Nine spin-polarized electrons in a two-dimensional parabolic dot

N = 9 spin-polarized electrons have H = Σ½(pᵢ² + rᵢ²) + ΣV(rᵢⱼ) on ℝ², in oscillator units, with V = 0.5/r for each of 36 pair distances r. The ratio of the oscillator length to the effective Bohr radius is thus 0.5. E is the ground-state energy.

Bounds are rounded outwards (lower ones down, upper ones up), and the constants in the tangent and Onsager bounds in the safe direction. Gaps come from the printed numbers.

Filling shells gives 1 × 1 + 2 × 2 + 3 × 3 + 3 × 4 = 26 for V = 0, of which 25 is internal. Keeping fractions x of the internal kinetic energy and y of the trap leaves 25√(xy).

Tangent: convexity in r² gives 1/r ≥ 3/(2 × 2.65) − r²/(2 × 2.65³). Over 36 pairs that uses 9 × 0.5/2.65³ ≤ 0.24182 of the trap, so E ≥ 1 + 25√0.75818 + 27/2.65, at least 32.95.

Pairs: give them 0.02 of the kinetic energy and 0.26 of the trap, as 0.04p²/9 + 0.26r²/18 + 0.5/r each. Its levels are certified to be at least 0.3044 in odd states. So E ≥ 1 + 25√(0.98 × 0.74) + 36 × 0.3044 ≥ 33.24. Giving them everything, as Hall and Post do, yields 27.16.

Onsager: centre a countercharge 9 on the centre of mass, ρ = 0, with surface density ∝ √(3.65² − ρ²). In the plane its potential is at least 6.75π(1 − ρ²/26.645)/3.65, and its self-energy is 24.3π/3.65. Spreading each electron on a sphere of radius 3.65/√27 costs at most √27/3.65. As field energy is positive, ΣV + 0.21805 × ½Σρᵢ² ≥ 0.5 × (31.372 − 12.813) up to rounding, so E ≥ 1 + 25√0.78195 + 9.279, at least 32.38.

From above, average the C(4, 3) determinants of least quanta at internal frequency Ω. By relative quanta q, with 1/r in units of √(πΩ/2):
q | pairs | ⟨1/r⟩ | product
1 | 39/2 | 1/2 | 9.750
3 | 51/4 | 3/8 | 4.781
5 | 15/4 | 5/16 | 1.172
The sum is 15.703, so the energy is 1 + 12.5(Ω + 1/Ω) + 9.840√Ω, and Ω = 0.84 gives E ≤ 35.40.

Relative to the shift 35.40 − 26, the gaps are 26% for the tangent, 23% for pairs and 32% for Onsager, so 33.24 ≤ E ≤ 35.40.

For other N:
N | free | tangent point | tangent bound | radius | Onsager | Ω | upper
4 | 8 | 2.25 | 9.35 | 3.45 | 8.85 | 0.89 | 9.75
8 | 22 | 2.6 | 27.53 | 3.6 | 26.88 | 0.84 | 29.44
10 | 30 | 2.75 | 38.54 | 3.7 | 38.10 | 0.83 | 41.59
18 | 73 | 3.15 | 98.18 | 4.1 | 100.63 | 0.79 | 108.46